20 + 10 + 3 unequal charges on the sphere S² with the logarithmic repulsion −ln r

33 classical particles lie on the unit sphere in ℝ³: 20 of kind A with charge q = 1, 10 of kind B with charge q = 2 and 3 of kind C with charge q = 6. A pair at chord distance r has the energy qq′ times −ln r. Enclose the lowest total energy E₀.

Bounds are rounded outwards (lower ones down, upper ones up). Unless stated otherwise, gaps come from the printed bounds, and shares of the gap are rounded so that they add up.

With t = x·y = 1 − r²/2, two unit charges have f(t) = −½ ln(2 − 2t). The zonal polynomials of S² are P₁ = t, P₂ = (3t² − 1)/2, P₃ = (5t³ − 3t)/2, P₄ = (35t⁴ − 30t² + 3)/8, … By the addition theorem, Σ_ij z_i z_j P_k(t_ij) ≥ 0 for any weights z.

First take z = q. Then any h = Σ c_k P_k ≤ f with c₁, c₂, … ≥ 0 gives E₀ ≥ [3364c₀ − 168h(1)]/2, as Σq = 58 and Σq² = 168. That is the Delsarte–Yudin problem for M = 841/42 ≈ 20.024 equal particles. If their low multipoles vanished, a particle's partners would have Σ t^j = M⟨t^j⟩ − 1, with the uniform average ⟨t^j⟩, that is −1, 5.6746, −1, 3.0048, −1, 1.8605, … The best h of degree m touches f at the nodes t of their Gauss or Radau rule, with weights w, and proves 84 Σ w f. The table skips some m, and uses the unrounded t and w.
m | t (w) | f(t) | lower bound
1 | −0.053 (19.02) | −0.3722 | −595
2 | −1 (4.71), 0.259 (14.31) | −0.6931, −0.1965 | −510.6
3 | −0.606 (9.34), 0.481 (9.68) | −0.5835, −0.01835 | −472.7
4 | −1 (2.04), −0.347 (9.47), 0.576 (7.51) | −0.6931, −0.4956, 0.08250 | −461.0
5 | −0.801 (4.93), −0.107 (8.1), 0.635 (6) | −0.6407, −0.3974, 0.1580 | −455.9
7 | −0.998 (1.02), −0.653 (5.44), 0.001 (7.11), 0.655 (5.44) | −0.6926, −0.5978, −0.3460, 0.1856 | −454.8

A single h touches f at the same t for all pairs, whatever their charges. Instead give pairs of the kinds a and b their own h_ab = c_ab + Σ G_k[a, b] P_k ≤ f. If the matrices G_k are positive semidefinite, each multipole term T_k = ½ Σ_ij q_i q_j G_k[a_i, a_j] P_k(t_ij) is nonnegative, and E is a constant plus Σ_pairs qq′(f − h_ab) + Σ T_k. A certificate of degree 3, checked in interval arithmetic, is
h_AA = −0.2457 + 0.648 P₁ + 0.255 P₂ + 0.116 P₃
h_AB = −0.2454 + 0.639 P₁ + 0.246 P₂ + 0.103 P₃
h_AC = −0.2498 + 0.608 P₁ + 0.211 P₂ + 0.068 P₃
h_BB = −0.2464 + 0.631 P₁ + 0.239 P₂ + 0.094 P₃
h_BC = −0.2519 + 0.6 P₁ + 0.204 P₂ + 0.061 P₃
h_CC = −0.2613 + 0.571 P₁ + 0.175 P₂ + 0.041 P₃
The G_k pass an exact positivity test, with determinants 1.7×10⁻⁷, 1.2×10⁻⁷, 2.9×10⁻⁷. The constant is qq′c_ab for each pair, less ½q² Σ_k G_k[a, a] for each particle:
E₀ ≥ 190 × (−0.2457) + 400 × (−0.2454) + 360 × (−0.2498) + 180 × (−0.2464) + 360 × (−0.2519) + 108 × (−0.2613) − 10 × 1.019 − 20 × 0.964 − 54 × 0.787 = −469.9954.

Semidefinite programs give the best certificates. The middle columns are the dual optimum's nearest shell with at least 0.05 partners, as t (partners), and are uncertified.
degree | A around A | A around B | A around C | B around B | B around C | C around C | lower bound | seconds
1 | 0.016 (19) | −0.001 (20) | −0.078 (20) | −0.019 (9) | −0.098 (10) | −0.182 (2) | −594 | 0.06
2 | 0.353 (14.7) | 0.328 (15.62) | 0.219 (13.84) | 0.304 (6.91) | 0.191 (7.03) | 0.065 (2) | −508.6 | 0.1
3 | 0.594 (11.13) | 0.564 (9.61) | 0.418 (9.02) | 0.534 (4.79) | 0.384 (5.44) | 0.221 (1.38) | −469.5 | 0.2
6 | 0.813 (6.1) | 0.772 (3.82) | 0.543 (6.17) | 0.729 (3.03) | 0.496 (3.96) | 0.24 (1.27) | −447.05 | 0.3
10 | 0.879 (2.83) | 0.815 (3.51) | 0.63 (4.89) | 0.744 (2.17) | 0.538 (3.01) | 0.291 (0.88) | −443.866 | 0.7
16 | 0.878 (2.37) | 0.822 (3.45) | 0.634 (5.98) | 0.757 (1.75) | 0.548 (2.97) | −0.161 (0.98) | −443.7256 | 1.3
24 | 0.879 (2.2) | 0.822 (3.45) | 0.634 (6.58) | 0.756 (1.93) | 0.547 (2.51) | −0.156 (0.08) | −443.7218 | 2.8

The best of 800 numerical descents (point group C1) has its nearest pairs in these ranges (up to four in a row).
pairs | t (partners) | energy of all such pairs
A around A | 0.9 to 0.85 (2.4), 0.68 to 0.13 (6.5), 0.07 to −0.99 (10.1) | −40.9950
A around B | 0.85 to 0.77 (3.7), 0.6 to 0.43 (2.5), 0.36 to −0.73 (12), −0.83 to −0.97 (1.8) | −86.2028
A around C | 0.66 to 0.6 (5), 0.34 to 0.12 (4), −0.004 to −0.04 (1), −0.17 to −0.36 (3.33) | −107.2624
B around B | 0.77 to 0.73 (1.6), 0.47 to 0.39 (1.6), 0.28 (0.2), 0.22 to 0.21 (0.4) | −50.6739
B around C | 0.57 to 0.54 (2.67), 0.19 to 0.07 (3), −0.11 (0.33), −0.23 (0.33) | −110.5093
C around C | 0.3 (0.67), −0.3 (0.67), −0.97 (0.67) | −47.9962
So −443.7218 ≤ E₀ ≤ −443.6396. Relative to the correlation energy (the 135.0 saved over random positions), the gap is 8.3% with a single h of degree 7, and with matrices 111% at degree 1, 48% at 2, 19% at 3, 2.5% at 6, 0.17% at 10, 0.064% at 16 and 0.061% at 24.

From unrounded values, the last gap comes from f − h on AB pairs (18%), T₁₀ (10%), f − h on AA pairs (10%), T₇ (7%) and other terms, each no larger (55% in all). In the degree-24 certificate, the top eigenvectors of G₁, G₂, …, times the charges, weight a C 5.48, 4.5, 3.21, 1.79, 0.44, −0.65, −1.32, −1.48 times as much as an A, against the charge ratio 6.